Which types of cubic operator raise the lower bound

Example 1: selenium dioxide, in 6-31G

Selenium dioxide (O₂Se, SMILES O=[Se]=O, with its heavy atoms numbered from the left). Its nuclei are fixed at these points, in Å:
O1 0 −1.279 0.616
Se 0 0 −0.29
O3 0 1.279 0.616
We keep 18 electrons in 29 localized RHF/6-31G orbitals, and freeze 32 core electrons. Filled in Hartree–Fock: 1 = s(O1), 2 = p(O1), 3 = σ(O1–Se), 4 = πx(O1–Se), 5 = sp(Se), 6 = σ(Se–O3), 7 = πx(Se–O3), 8 = s(O3), 9 = p(O3). Empty: 10 = σ*(O1–Se), 11 = πx*(O1–Se–O3), 12 = σ*(Se–O3). Outer (empty, and beyond the valence shells): 13–16 = s, px, py, pz on O1; 17–25 = s, px, py, pz, dxy, dyz, dz², dxz, dx²−y² on Se; 26–29 = s, px, py, pz on O3.

H is the Hamiltonian in these orbitals, defined by its integrals rounded to doubles, and E₀ is its lowest singlet energy, in this finite basis and not the continuum. Energies are in millihartree, measured from the Hartree–Fock energy, rounded to −2548.94670 hartree. Hartree–Fock means the solution that our iterations reach, which need not be the lowest. Bounds are proved, rounding errors included, and other numbers are only computed. The bounds are rounded outwards, and the windows between them come from the printed numbers, as do percentages. A solve can stop short of its optimum, usually by under 0.1 millihartree, so two solves of the same program can differ slightly.

A lower bound L comes from a semidefinite program that writes H − L as a sum of squares, plus terms that vanish at this electron number and spin. The P, Q and G conditions supply the squares O†O in which O is a sum of terms a_p a_q (P), of terms a†_p a†_q (Q), or of terms a†_p a_q and a constant (G). The T2′ condition supplies (C + u)†(C + u) + (C + v)(C + v)†, whose three-body parts cancel. Here C is a sum of cubic terms a†_p a_q a_r, and u and v are sums of single annihilators. We use the doublet part of T2′, in which C has spin ½ and is a sum of terms E_pq a_r, where E_pq = a†_p↑ a_q↑ + a†_p↓ a_q↓. The dual program minimizes the energy over one- and two-electron density matrices that give the vanishing terms a zero mean and no allowed square a negative one. No real state need have these relaxed density matrices. A square's mean is a quadratic form in its coefficients, so each condition says that this form's matrix has no negative eigenvalue. To write it, we normal-order the terms with respect to Hartree–Fock, and count distinct products of spin-orbital operators as orthonormal.

An upper bound comes from a trial state, for which we try two or more choices of orbitals and starting point, suggested by a rough solve with T2′, and keep the most promising. Apart from the bound, we compute the state's second-order perturbation correction, from a random sample of its terms if there are too many to sum.

A selected-CI trial state of about 500,000 determinants in natural orbitals gives E₀ ≤ −364.2, and second-order perturbation theory would lower its energy by 8.6. P, Q and G give E₀ ≥ −459.6, so the window between the bounds is 95.4 wide.

The whole T2′ matrix has rows for 29³ = 24389 index triples pqr. It gives E₀ ≥ −376.1, a window of 11.9. We now build it up by type, with u and v ranging over all orbitals. We sort the orbitals into classes: d = 21–25 (outer d or f); f = 1–9 (filled); e = 10–12 (empty valence); o = 13–20, 26–29 (other outer). A pattern such as o†do stands for the terms a†_p a_q a_r with p in o, one of q and r in d and the other in o, and ∗ is any orbital. Each round tries adding each of several patterns, and keeps the one that gains most per new triple. We stop after 11 rounds, or sooner if we have 94% of the whole matrix's gain or fewer than three candidates.

Before trying a change, we find the lowest and the fifth-lowest eigenvalue of the enlarged T2′ matrix at the present relaxed density matrices, in thousandths. A negative eigenvalue is a violation, and any above −0.05 is shown as 0.

We consider the patterns with at most one ∗. A round's candidates are those that hold under 45% of all triples and would add something, counting as one any that would add the same triples. If that makes 20 or more, we cut them down to those that would add at least 10% to our triples, or at least 2% of all triples. If there are more than twelve candidates, we make a quick estimate of the lowest eigenvalue with each, and try the seven with the lowest ratio of that to (new triples)^0.6, and four others at random.

Round 1. We try 11 of the 66 candidates.
pattern | new triples | lowest eigenvalue | fifth
f†ff | 729 | −5.3 | −1.9
f†fe | 486 | −7.8 | −4.1
f†e∗ | 1485 | −14.2 | −7.2
e†ff | 243 | −4.4 | 0
e†f∗ | 1323 | −8.5 | −3.4
o†fo | 2592 | −2.2 | −0.7
o†oo | 1728 | −0.1 | 0
∗†de | 870 | 0 | 0
∗†ff | 2349 | −21.0 | −6.0
∗†fe | 1566 | −10.3 | −4.8
∗†ee | 261 | 0 | 0
Gains (here and below, from the unrounded bounds), largest first: ∗†ff 25.6, f†e∗ 6.4, ∗†fe 2.4, e†f∗ 2.1, f†fe 1.3, o†fo 0.77, e†ff 0.44, f†ff 0.29, o†oo 0.00, ∗†de 0.00, ∗†ee 0.00.
We add ∗†ff, which makes 2349 triples and gives E₀ ≥ −433.9, a window of 69.7.

Round 2, with ∗†ff. We try 11 of the 50 candidates.
pattern | new triples | lowest eigenvalue | fifth
f†fe | 486 | −9.7 | −5.0
f†e∗ | 1485 | −11.7 | −10.0
e†d∗ | 795 | −0.5 | −0.1
e†f∗ | 1080 | −7.4 | −5.5
e†e∗ | 495 | −7.0 | −5.2
e†oo | 432 | −1.1 | −0.2
o†df | 1080 | −0.3 | −0.2
o†fe | 648 | −6.9 | −3.2
o†fo | 2592 | −4.9 | −3.5
∗†fe | 1566 | −14.6 | −8.4
∗†ee | 261 | −4.5 | −2.3
Gains, largest first: ∗†fe 21.3, f†e∗ 13.5, o†fe 9.3, e†f∗ 9.2, o†fo 8.9, f†fe 6.1, e†e∗ 6.0, ∗†ee 2.0, e†oo 0.72, o†df 0.52, e†d∗ 0.28.
We add o†fe, which makes 2997 triples and gives E₀ ≥ −424.7, a window of 60.5.

Round 3, with ∗†ff and o†fe. We try 11 of the 45 candidates.
pattern | new triples | lowest eigenvalue | fifth
d†d∗ | 1325 | −0.2 | −0.1
d†f∗ | 1800 | −0.5 | −0.3
f†do | 1080 | −0.3 | 0
f†fe | 486 | −11.4 | −5.5
f†f∗ | 3240 | −13.2 | −6.4
f†e∗ | 1485 | −12.4 | −9.6
e†fo | 648 | −4.8 | −2.4
e†f∗ | 1080 | −7.2 | −5.5
e†e∗ | 495 | −7.3 | −4.2
o†fo | 2592 | −5.0 | −4.1
∗†fe | 918 | −12.4 | −6.7
Gains, largest first: f†f∗ 14.0, f†e∗ 13.3, ∗†fe 12.0, o†fo 10.2, e†f∗ 9.6, f†fe 6.9, e†e∗ 6.4, e†fo 4.4, d†f∗ 1.4, d†d∗ 0.77, f†do 0.05.
We add f†fe, which makes 3483 triples and gives E₀ ≥ −417.8, a window of 53.6.

Round 4, with ∗†ff, o†fe and f†fe. We try 11 of the 43 candidates.
pattern | new triples | lowest eigenvalue | fifth
d†d∗ | 1325 | −0.2 | −0.1
d†e∗ | 825 | −0.4 | −0.3
f†eo | 648 | −3.4 | −0.9
f†e∗ | 999 | −5.6 | −2.3
e†fo | 648 | −3.2 | −1.4
e†f∗ | 1080 | −4.5 | −3.1
e†e∗ | 495 | −4.3 | −2.7
e†o∗ | 1656 | −3.8 | −2.0
o†eo | 864 | −4.9 | −2.5
o†e∗ | 1332 | −5.0 | −3.1
∗†fe | 432 | −2.6 | −1.9
Gains, largest first: e†f∗ 10.3, f†e∗ 6.4, e†o∗ 6.2, e†e∗ 5.7, ∗†fe 5.1, o†e∗ 4.4, e†fo 4.3, o†eo 3.2, f†eo 2.5, d†e∗ 1.2, d†d∗ 0.84.
We add ∗†fe, which makes 3915 triples and gives E₀ ≥ −412.6, a window of 48.4.

Round 5, with ∗†ff, o†fe, f†fe and ∗†fe. We try 11 of the 38 candidates.
pattern | new triples | lowest eigenvalue | fifth
f†d∗ | 2385 | −0.4 | −0.1
f†fo | 1944 | −2.7 | −1.6
f†eo | 648 | −3.8 | −1.5
f†e∗ | 999 | −6.6 | −3.3
e†fo | 648 | −3.4 | −1.8
e†f∗ | 918 | −3.5 | −1.9
o†d∗ | 3180 | −0.5 | −0.4
o†eo | 864 | −4.6 | −2.4
o†e∗ | 1332 | −4.8 | −3.1
∗†eo | 2088 | −5.2 | −3.1
∗†oo | 4176 | −3.8 | −2.4
Gains, largest first: ∗†eo 7.5, f†e∗ 6.6, f†fo 6.3, e†f∗ 5.8, e†fo 5.5, ∗†oo 5.5, o†e∗ 5.0, f†eo 3.4, o†eo 3.2, o†d∗ 1.2, f†d∗ 0.49.
We add e†fo, which makes 4563 triples and gives E₀ ≥ −407.1, a window of 42.9.

Round 6, with ∗†ff, o†fe, f†fe, ∗†fe and e†fo. We try 11 of the 34 candidates.
pattern | new triples | lowest eigenvalue | fifth
d†f∗ | 1530 | −0.4 | −0.3
f†f∗ | 2754 | −2.4 | −1.5
f†eo | 648 | −1.6 | −0.7
f†e∗ | 999 | −5.8 | −2.5
e†o∗ | 1008 | −1.1 | −0.4
o†fo | 2592 | −4.7 | −3.4
o†f∗ | 3672 | −4.8 | −3.5
o†eo | 864 | −4.4 | −2.1
o†e∗ | 1332 | −4.5 | −3.2
∗†fo | 5616 | −5.0 | −3.7
∗†eo | 2088 | −5.0 | −2.6
Gains, largest first: ∗†fo 17.0, o†f∗ 12.8, o†fo 12.2, f†f∗ 6.6, ∗†eo 6.5, f†e∗ 5.6, o†e∗ 5.1, o†eo 3.2, f†eo 2.3, e†o∗ 1.7, d†f∗ 1.1.
We add f†e∗, which makes 5562 triples and gives E₀ ≥ −401.5, a window of 37.3.

Round 7, with ∗†ff, o†fe, f†fe, ∗†fe, e†fo and f†e∗. We try 11 of the 32 candidates.
pattern | new triples | lowest eigenvalue | fifth
d†f∗ | 1530 | −0.4 | −0.3
f†d∗ | 2115 | −0.2 | −0.1
f†oo | 1296 | −3.3 | −1.8
o†fo | 2592 | −5.8 | −4.4
o†f∗ | 3672 | −5.9 | −4.4
o†eo | 864 | −3.8 | −1.8
o†e∗ | 1332 | −4.2 | −2.6
o†o∗ | 6624 | −6.2 | −4.7
∗†dd | 725 | −0.1 | 0
∗†fo | 5616 | −6.2 | −4.6
∗†eo | 1440 | −4.0 | −2.0
Gains, largest first: o†o∗ 18.9, ∗†fo 18.4, o†f∗ 16.1, o†fo 15.6, f†oo 5.9, o†e∗ 5.8, ∗†eo 4.8, o†eo 3.8, d†f∗ 1.0, f†d∗ 0.55, ∗†dd 0.14.
We add o†fo, which makes 8154 triples and gives E₀ ≥ −385.9, a window of 21.7.

Round 8, with ∗†ff, o†fe, f†fe, ∗†fe, e†fo, f†e∗ and o†fo. We try 11 of the 30 candidates.
pattern | new triples | lowest eigenvalue | fifth
f†d∗ | 2115 | −0.2 | 0
f†f∗ | 2754 | −0.5 | −0.3
f†oo | 1296 | −0.8 | −0.5
o†do | 1440 | −0.2 | −0.1
o†eo | 864 | −0.9 | −0.5
o†e∗ | 1332 | −1.9 | −1.0
o†oo | 1728 | −0.9 | −0.5
o†o∗ | 4032 | −1.3 | −0.8
∗†de | 600 | −0.1 | 0
∗†eo | 1440 | −1.0 | −0.6
∗†oo | 4176 | −1.1 | −0.9
Gains, largest first: ∗†oo 3.6, o†e∗ 3.5, o†o∗ 3.3, f†f∗ 2.6, ∗†eo 2.5, f†oo 2.1, o†eo 1.9, o†oo 1.5, f†d∗ 0.46, o†do 0.28, ∗†de 0.09.
We add o†e∗, which makes 9486 triples and gives E₀ ≥ −382.4, a window of 18.2.

Round 9, with ∗†ff, o†fe, f†fe, ∗†fe, e†fo, f†e∗, o†fo and o†e∗. We try 11 of the 27 candidates.
pattern | new triples | lowest eigenvalue | fifth
d†do | 600 | −0.2 | −0.2
d†d∗ | 1325 | −0.2 | −0.2
d†o∗ | 2760 | −0.4 | −0.3
f†d∗ | 2115 | −0.1 | 0
f†fo | 1944 | −0.5 | −0.3
f†oo | 1296 | −0.7 | −0.4
f†o∗ | 4320 | −1.0 | −0.7
o†oo | 1728 | −0.5 | −0.4
o†o∗ | 3168 | −0.6 | −0.4
∗†eo | 576 | −0.3 | −0.1
∗†oo | 4176 | −0.8 | −0.6
Gains, largest first: f†o∗ 3.8, ∗†oo 2.4, f†fo 2.1, f†oo 1.9, d†o∗ 0.68, ∗†eo 0.68, o†o∗ 0.65, o†oo 0.54, d†d∗ 0.48, f†d∗ 0.45, d†do 0.10.
We add f†oo, which makes 10782 triples and gives E₀ ≥ −380.6, a window of 16.4.

So 44% of the triples gain 79.0 of the possible 83.5, or 95%.

Example 2: ozone, in 6-31G

The definitions and methods carry over from above, with every symbol now referring to this example.

Ozone (O₃, SMILES O=[O+][O-], with its heavy atoms numbered from the left). Its nuclei are fixed at these points, in Å:
O1 0 −1.073 0.205
O2 0 0 −0.41
O3 0 1.073 0.205
We keep 18 electrons in 24 localized RHF/6-31G orbitals, and freeze 6 core electrons. Filled in Hartree–Fock: 1 = s(O1), 2 = p(O1), 3 = σ(O1–O2), 4 = πx(O1–O2), 5 = sp(O2), 6 = σ(O2–O3), 7 = πx(O2–O3), 8 = s(O3), 9 = p(O3). Empty: 10 = σ*(O1–O2), 11 = πx*(O1–O2–O3), 12 = σ*(O2–O3). Outer (empty, and beyond the valence shells): 13–16 = s, px, py, pz on O1; 17–20 = s, px, py, pz on O2; 21–24 = s, px, py, pz on O3.

Energies are in millihartree, measured from the Hartree–Fock energy, rounded to −224.13817 hartree.

A selected-CI trial state of about 500,000 determinants in natural orbitals gives E₀ ≤ −443.5, and second-order perturbation theory would lower its energy by 8.9. P, Q and G give E₀ ≥ −561.4, so the window between the bounds is 117.9 wide.

The whole T2′ matrix has rows for 24³ = 13824 index triples pqr. It gives E₀ ≥ −458.1, a window of 14.6. We now build it up by type, with u and v ranging over all orbitals. We sort the orbitals into classes: f = 1–9 (filled); e = 10–12 (empty valence); o = 13–24 (outer). A pattern such as o†fo stands for the terms a†_p a_q a_r with p in o, one of q and r in f and the other in o, and ∗ is any orbital.

We consider the patterns with a class for every index and, since their lowest eigenvalues all look small beside the whole matrix's gain, also those with two ∗.

Round 1. We try 11 of the 21 candidates.
pattern | new triples | lowest eigenvalue | fifth
f†ff | 729 | −3.5 | −2.4
f†fe | 486 | −8.7 | −2.5
f†fo | 1944 | −3.1 | −1.6
f†eo | 648 | 0 | 0
e†ff | 243 | −6.1 | 0
e†fe | 162 | −1.0 | 0
e†eo | 216 | 0 | 0
o†fe | 648 | 0 | 0
f†∗∗ | 5184 | −25.0 | −18.0
e†∗∗ | 1728 | −11.5 | −4.5
∗†e∗ | 3240 | −16.7 | −13.9
Gains (here and below, from the unrounded bounds), largest first: f†∗∗ 46.3, ∗†e∗ 24.6, e†∗∗ 4.5, f†fe 1.7, e†ff 0.72, f†fo 0.51, f†ff 0.37, f†eo 0.00, e†fe 0.00, e†eo 0.00, o†fe 0.00.
We add f†∗∗, which makes 5184 triples and gives E₀ ≥ −515.1, a window of 71.6.

Round 2, with f†∗∗. We try 11 of the 14 candidates.
pattern | new triples | lowest eigenvalue | fifth
e†ff | 243 | −5.9 | −1.2
e†fe | 162 | −3.9 | −2.5
e†fo | 648 | −2.4 | −1.8
e†ee | 27 | −2.9 | −1.1
e†eo | 216 | −3.5 | −1.5
e†oo | 432 | −1.1 | −0.7
o†ff | 972 | −2.1 | −1.7
o†fo | 2592 | −2.8 | −2.3
o†oo | 1728 | −1.5 | −1.1
e†∗∗ | 1728 | −10.2 | −6.3
∗†e∗ | 2025 | −9.3 | −6.4
Gains, largest first: e†∗∗ 21.2, ∗†e∗ 19.8, o†fo 8.7, o†ff 8.1, e†ff 5.4, e†fe 4.6, e†eo 4.6, o†oo 4.1, e†fo 3.8, e†oo 2.5, e†ee 1.6.
We add e†ee, which makes 5211 triples and gives E₀ ≥ −513.5, a window of 70.0.

Round 3, with f†∗∗ and e†ee. We try 11 of the 13 candidates.
pattern | new triples | lowest eigenvalue | fifth
e†ff | 243 | −6.4 | −1.4
e†fe | 162 | −4.8 | −2.1
e†eo | 216 | −3.8 | −1.7
o†ff | 972 | −2.2 | −1.7
o†fe | 648 | −2.2 | −0.7
o†fo | 2592 | −2.9 | −2.2
o†ee | 108 | −0.9 | −0.6
o†eo | 864 | −3.2 | −1.6
o†oo | 1728 | −1.6 | −1.1
e†∗∗ | 1701 | −10.0 | −6.0
∗†e∗ | 1998 | −8.9 | −5.4
Gains, largest first: e†∗∗ 19.6, ∗†e∗ 18.2, o†fo 9.4, o†ff 8.3, e†ff 5.7, e†eo 5.0, o†eo 4.7, e†fe 4.5, o†oo 4.3, o†fe 2.7, o†ee 1.1.
We add e†fe, which makes 5373 triples and gives E₀ ≥ −508.9, a window of 65.4.

Round 4, with f†∗∗, e†ee and e†fe.
pattern | new triples | lowest eigenvalue | fifth
e†ff | 243 | −4.4 | −1.1
e†fo | 648 | −2.0 | −1.4
e†eo | 216 | −2.4 | −1.1
e†oo | 432 | −1.0 | −0.7
o†ff | 972 | −2.6 | −1.8
o†fe | 648 | −1.5 | −0.8
o†fo | 2592 | −2.8 | −1.9
o†ee | 108 | −0.7 | −0.5
o†eo | 864 | −3.4 | −1.5
o†oo | 1728 | −1.6 | −1.2
e†∗∗ | 1539 | −5.3 | −3.9
∗†e∗ | 1836 | −4.5 | −3.2
Gains, largest first: e†∗∗ 15.0, ∗†e∗ 13.6, o†ff 9.4, o†fo 9.0, o†eo 5.4, e†ff 5.3, o†oo 5.3, e†eo 3.7, e†fo 3.5, e†oo 2.6, o†fe 2.6, o†ee 1.3.
We add e†ff, which makes 5616 triples and gives E₀ ≥ −503.6, a window of 60.1.

Round 5, with f†∗∗, e†ee, e†fe and e†ff.
pattern | new triples | lowest eigenvalue | fifth
e†fo | 648 | −1.4 | −1.1
e†eo | 216 | −2.0 | −0.8
e†oo | 432 | −1.0 | −0.6
o†ff | 972 | −3.1 | −2.6
o†fe | 648 | −1.5 | −0.9
o†fo | 2592 | −3.2 | −1.9
o†ee | 108 | −0.7 | −0.5
o†eo | 864 | −3.7 | −1.4
o†oo | 1728 | −1.8 | −1.4
e†∗∗ | 1296 | −3.1 | −1.9
∗†e∗ | 1836 | −4.5 | −2.9
Gains, largest first: o†ff 15.4, ∗†e∗ 14.6, e†∗∗ 9.7, o†fo 9.5, o†oo 7.0, o†eo 5.9, e†eo 3.6, o†fe 3.0, e†fo 2.9, e†oo 2.1, o†ee 1.4.
We add e†eo, which makes 5832 triples and gives E₀ ≥ −500.0, a window of 56.5.

Round 6, with f†∗∗, e†ee, e†fe, e†ff and e†eo.
pattern | new triples | lowest eigenvalue | fifth
e†fo | 648 | −1.4 | −1.0
e†oo | 432 | −1.0 | −0.7
o†ff | 972 | −2.9 | −2.3
o†fe | 648 | −1.5 | −0.9
o†fo | 2592 | −2.9 | −1.7
o†ee | 108 | −0.7 | −0.4
o†eo | 864 | −3.5 | −1.4
o†oo | 1728 | −1.6 | −1.2
e†∗∗ | 1080 | −1.9 | −1.4
∗†e∗ | 1620 | −4.0 | −2.1
Gains, largest first: o†ff 13.8, ∗†e∗ 11.0, o†fo 8.6, e†∗∗ 6.1, o†eo 5.7, o†oo 5.3, e†fo 3.1, o†fe 2.7, e†oo 2.6, o†ee 1.3.
We add o†ff, which makes 6804 triples and gives E₀ ≥ −486.2, a window of 42.7.

Round 7, with f†∗∗, e†ee, e†fe, e†ff, e†eo and o†ff.
pattern | new triples | lowest eigenvalue | fifth
e†fo | 648 | −1.7 | −0.7
e†oo | 432 | −1.3 | −0.9
o†fe | 648 | −2.9 | −1.7
o†fo | 2592 | −4.3 | −1.9
o†ee | 108 | −1.1 | −0.4
o†eo | 864 | −3.5 | −1.3
o†oo | 1728 | −1.3 | −0.6
e†∗∗ | 1080 | −1.9 | −1.3
∗†e∗ | 1620 | −4.0 | −2.7
Gains, largest first: ∗†e∗ 20.0, o†fe 10.9, o†fo 9.6, e†∗∗ 7.6, o†eo 5.2, e†fo 3.9, o†oo 3.7, e†oo 3.3, o†ee 0.69.
We add o†fe, which makes 7452 triples and gives E₀ ≥ −475.3, a window of 31.8.

Round 8, with f†∗∗, e†ee, e†fe, e†ff, e†eo, o†ff and o†fe.
pattern | new triples | lowest eigenvalue | fifth
e†fo | 648 | −1.3 | −0.8
e†oo | 432 | −0.5 | −0.1
o†fo | 2592 | −4.1 | −1.8
o†ee | 108 | −2.7 | −1.5
o†eo | 864 | −3.7 | −1.2
o†oo | 1728 | −1.0 | −0.6
e†∗∗ | 1080 | −1.5 | −0.8
∗†e∗ | 972 | −3.8 | −2.2
Gains, largest first: o†fo 9.3, ∗†e∗ 9.1, o†eo 6.1, e†∗∗ 5.7, e†fo 4.6, o†oo 2.6, o†ee 2.3, e†oo 0.90.
We add o†ee, which makes 7560 triples and gives E₀ ≥ −473.0, a window of 29.5.

Round 9, with f†∗∗, e†ee, e†fe, e†ff, e†eo, o†ff, o†fe and o†ee.
pattern | new triples | lowest eigenvalue | fifth
e†fo | 648 | −0.9 | −0.7
e†oo | 432 | −0.2 | −0.1
o†fo | 2592 | −4.1 | −1.9
o†eo | 864 | −3.8 | −1.3
o†oo | 1728 | −0.6 | −0.4
e†∗∗ | 1080 | −0.9 | −0.7
Gains, largest first: o†fo 9.4, o†eo 6.8, e†∗∗ 5.0, e†fo 4.2, o†oo 1.5, e†oo 0.77.
We add o†eo, which makes 8424 triples and gives E₀ ≥ −466.2, a window of 22.7.

Round 10, with f†∗∗, e†ee, e†fe, e†ff, e†eo, o†ff, o†fe, o†ee and o†eo.
pattern | new triples | lowest eigenvalue | fifth
e†fo | 648 | −0.4 | −0.3
e†oo | 432 | −0.2 | −0.1
o†fo | 2592 | −1.6 | −1.1
o†oo | 1728 | −0.6 | −0.5
e†∗∗ | 1080 | −0.4 | −0.3
Gains, largest first: o†fo 6.3, e†∗∗ 2.3, o†oo 1.8, e†fo 1.5, e†oo 0.87.
We add o†fo, which makes 11016 triples and gives E₀ ≥ −459.9, a window of 16.4.

So 80% of the triples gain 101.5 of the possible 103.3, or 98%.

Example 3: the hydroperoxide ion with its O1–O2 bond stretched to 2.05 Å, in 6-31G

The definitions and methods carry over from above, with every symbol now referring to this example.

The hydroperoxide ion (HO₂⁻, SMILES O[O-], with its heavy atoms numbered from the left), with its O1–O2 bond stretched from 1.46 to 2.05 Å. Its nuclei are fixed at these points, in Å:
O1 0.146 0.945 0
O2 −0.048 −1.096 0
H −0.781 1.208 0
We keep 14 electrons in 18 localized RHF/6-31G orbitals, and freeze 4 core electrons. Filled in Hartree–Fock: 1 = sp(O1), 2 = pz(O1), 3 = σ(O1–O2), 4 = σ(O1–H), 5 = s(O2), 6 = p(O2), 7 = pz(O2). Empty: 8 = σ*(O1–O2), 9 = σ*(O1–H). Outer (empty, and beyond the valence shells): 10–13 = s, px, py, pz on O1; 14–17 = s, px, py, pz on O2; 18 = s on H.

Energies are in millihartree, measured from the Hartree–Fock energy, rounded to −150.05403 hartree.

A selected-CI trial state of about 1 million determinants in localized orbitals gives E₀ ≤ −276.2, and second-order perturbation theory would lower its energy by 0.11. P, Q and G give E₀ ≥ −334.5, so the window between the bounds is 58.3 wide.

The whole T2′ matrix has rows for 18³ = 5832 index triples pqr. It gives E₀ ≥ −279.6, a window of 3.4. We now build it up by type, with u and v ranging over all orbitals. We sort the orbitals into classes: f = 1–7 (filled); e = 8, 9 (empty valence); o = 10–18 (outer). A pattern such as o†fo stands for the terms a†_p a_q a_r with p in o, one of q and r in f and the other in o, and ∗ is any orbital. Each round tries adding each of several patterns, and keeps the one that gains most.

We consider the patterns with a class for every index and, since their lowest eigenvalues all look small beside the whole matrix's gain, also those with two ∗. If there are more than twelve candidates, we make a quick estimate of the lowest eigenvalue with each, and try the seven with the lowest estimates, and four others at random.

Round 1. We try 11 of the 21 candidates.
pattern | new triples | lowest eigenvalue | fifth
f†ff | 343 | −3.3 | −1.5
f†fo | 882 | −2.5 | −1.8
f†oo | 567 | −0.1 | 0
e†fe | 56 | −5.1 | 0
e†eo | 72 | 0 | 0
o†fo | 1134 | −2.8 | −1.6
o†eo | 324 | 0 | 0
o†oo | 729 | −0.4 | 0
f†∗∗ | 2268 | −24.2 | −11.2
e†∗∗ | 648 | −6.9 | −0.4
∗†e∗ | 1224 | −13.9 | −5.8
Gains (here and below, from the unrounded bounds), largest first: f†∗∗ 16.5, ∗†e∗ 6.4, o†fo 1.5, f†fo 0.59, e†∗∗ 0.49, f†ff 0.17, e†fe 0.09, o†oo 0.01, f†oo 0.00, e†eo 0.00, o†eo 0.00.
We add f†∗∗, which makes 2268 triples and gives E₀ ≥ −318.0, a window of 41.8.

Round 2, with f†∗∗. We try 11 of the 14 candidates.
pattern | new triples | lowest eigenvalue | fifth
e†ff | 98 | −3.0 | −0.5
e†fe | 56 | −9.8 | −2.1
e†fo | 252 | −2.2 | −1.1
e†oo | 162 | −1.4 | −0.3
o†ff | 441 | −3.2 | −1.8
o†fo | 1134 | −6.1 | −2.7
o†ee | 36 | −1.0 | −0.3
o†eo | 324 | −3.8 | −1.2
o†oo | 729 | −2.4 | −1.4
e†∗∗ | 648 | −12.9 | −4.2
∗†e∗ | 748 | −12.5 | −4.1
Gains, largest first: ∗†e∗ 11.8, e†∗∗ 8.9, o†fo 8.3, o†ff 5.9, o†oo 3.8, o†eo 2.6, e†fe 1.9, e†fo 1.5, e†oo 1.4, e†ff 1.2, o†ee 0.47.
We add ∗†e∗, which makes 3016 triples and gives E₀ ≥ −306.2, a window of 30.0.

Round 3, with f†∗∗ and ∗†e∗.
pattern | new triples | lowest eigenvalue | fifth
e†ff | 98 | −4.5 | −0.8
e†fo | 252 | −1.7 | −0.7
e†oo | 162 | −0.7 | −0.2
o†ff | 441 | −3.0 | −1.8
o†fo | 1134 | −5.0 | −2.2
o†oo | 729 | −1.6 | −1.3
e†∗∗ | 512 | −5.5 | −1.4
Gains, largest first: o†ff 11.1, o†fo 9.3, e†∗∗ 6.4, e†ff 3.8, o†oo 3.4, e†fo 2.0, e†oo 1.0.
We add o†ff, which makes 3457 triples and gives E₀ ≥ −295.1, a window of 18.9.

Round 4, with f†∗∗, ∗†e∗ and o†ff.
pattern | new triples | lowest eigenvalue | fifth
e†ff | 98 | −5.9 | −1.2
e†fo | 252 | −1.0 | −0.4
e†oo | 162 | −0.4 | −0.2
o†fo | 1134 | −4.2 | −1.6
o†oo | 729 | −0.6 | −0.4
e†∗∗ | 512 | −6.4 | −1.4
Gains, largest first: e†∗∗ 11.6, e†ff 10.1, o†fo 5.3, e†fo 1.8, o†oo 1.6, e†oo 0.81.
We add e†∗∗, which makes 3969 triples and gives E₀ ≥ −283.4, a window of 7.2.

So 68% of the triples gain 51.1 of the possible 54.9, or 93%.

Example 4: trioxidane with its O1–O2 and O2–O3 bonds stretched to 1.80 Å, in 6-31G

The definitions and methods carry over from above, with every symbol now referring to this example.

Trioxidane (H₂O₃, SMILES OOO, with its heavy atoms numbered from the left), with its O1–O2 and O2–O3 bonds stretched from 1.39 to 1.80 Å. Its nuclei are fixed at these points, in Å:
O1 1.468 0.16 −0.303
O2 0 0 0.727
O3 −1.468 −0.16 −0.303
H4 1.771 −0.745 −0.484
H5 −1.771 0.745 −0.484
We keep 20 electrons in 28 localized RHF/6-31G orbitals, and freeze 6 core electrons. Filled in Hartree–Fock: 1 = sp(O1), 2 = p(O1), 3 = σ(O1–O2), 4 = σ(O1–H4), 5 = s(O2), 6 = p(O2), 7 = σ(O2–O3), 8 = sp(O3), 9 = p(O3), 10 = σ(O3–H5). Empty: 11 = σ*(O1–O2), 12 = σ*(O1–H4), 13 = σ*(O2–O3), 14 = σ*(O3–H5). Outer (empty, and beyond the valence shells): 15–18 = s, px, py, pz on O1; 19–22 = s, px, py, pz on O2; 23–26 = s, px, py, pz on O3; 27 = s on H4; 28 = s on H5.

Energies are in millihartree, measured from the Hartree–Fock energy, rounded to −225.33879 hartree.

A selected-CI trial state of about 1 million determinants in localized orbitals gives E₀ ≤ −488.7, and second-order perturbation theory would lower its energy by 6.0. P, Q and G give E₀ ≥ −599.1, so the window between the bounds is 110.4 wide.

The whole T2′ matrix has rows for 28³ = 21952 index triples pqr. It gives E₀ ≥ −501.1, a window of 12.4. We now build it up by type, with u and v ranging over all orbitals. We sort the orbitals into classes: n = 1, 2, 5, 6, 8, 9 (filled, on one atom); f = 3, 4, 7, 10 (other filled); e = 11–28 (empty). A pattern such as e†ne stands for the terms a†_p a_q a_r with p in e, one of q and r in n and the other in e, and ∗ is any orbital. Each round tries adding each of several patterns, and keeps the one that gains most.

We consider the patterns with a class for every index and, since their lowest eigenvalues all look small beside the whole matrix's gain, also those with two ∗. If there are more than twelve candidates, we make a quick estimate of the lowest eigenvalue with each, and try the seven with the lowest estimates, and four others at random.

Round 1. We try 11 of the 22 candidates.
pattern | new triples | lowest eigenvalue | fifth
n†ff | 96 | 0 | 0
n†ee | 1944 | −2.8 | 0
f†nn | 144 | 0 | 0
f†ne | 864 | 0 | 0
f†fe | 576 | −2.7 | 0
e†ne | 3888 | −3.0 | −2.3
e†fe | 2592 | −3.7 | −2.3
n†∗∗ | 4704 | −15.1 | −6.2
∗†n∗ | 8400 | −16.6 | −13.4
f†∗∗ | 3136 | −15.0 | −4.6
∗†f∗ | 5824 | −27.0 | −16.2
Gains (here and below, from the unrounded bounds), largest first: ∗†n∗ 35.9, ∗†f∗ 17.8, n†∗∗ 6.2, f†∗∗ 1.9, e†ne 1.3, e†fe 1.1, n†ee 0.24, f†fe 0.01, n†ff 0.00, f†nn 0.00, f†ne 0.00.
We add ∗†n∗, which makes 8400 triples and gives E₀ ≥ −563.3, a window of 74.6.

Round 2, with ∗†n∗.
pattern | new triples | lowest eigenvalue | fifth
n†ff | 96 | −1.2 | −0.3
n†fe | 864 | −2.4 | −1.5
n†ee | 1944 | −3.5 | −1.4
f†ff | 64 | −3.1 | −1.0
f†fe | 576 | −15.2 | −5.7
f†ee | 1296 | −13.2 | −1.8
e†ff | 288 | −12.5 | −2.8
e†fe | 2592 | −9.3 | −4.6
e†ee | 5832 | −6.4 | −3.5
n†∗∗ | 2904 | −4.7 | −2.8
f†∗∗ | 1936 | −18.3 | −8.4
∗†f∗ | 4480 | −26.1 | −17.5
Gains, largest first: ∗†f∗ 44.8, e†fe 17.7, f†∗∗ 17.6, e†ff 14.5, e†ee 13.6, n†∗∗ 10.5, f†ee 10.0, f†fe 8.5, n†ee 6.0, n†fe 3.9, f†ff 2.6, n†ff 1.5.
We add ∗†f∗, which makes 12880 triples and gives E₀ ≥ −518.5, a window of 29.8.

Round 3, with ∗†n∗ and ∗†f∗.
pattern | new triples | lowest eigenvalue | fifth
n†ee | 1944 | −3.3 | −0.9
f†ee | 1296 | −2.9 | −0.7
e†ee | 5832 | −4.5 | −2.7
Gains, largest first: e†ee 7.9, n†ee 4.7, f†ee 3.4.
We add e†ee, which makes 18712 triples and gives E₀ ≥ −510.6, a window of 21.9.

So 85% of the triples gain 88.5 of the possible 98.0, or 90%.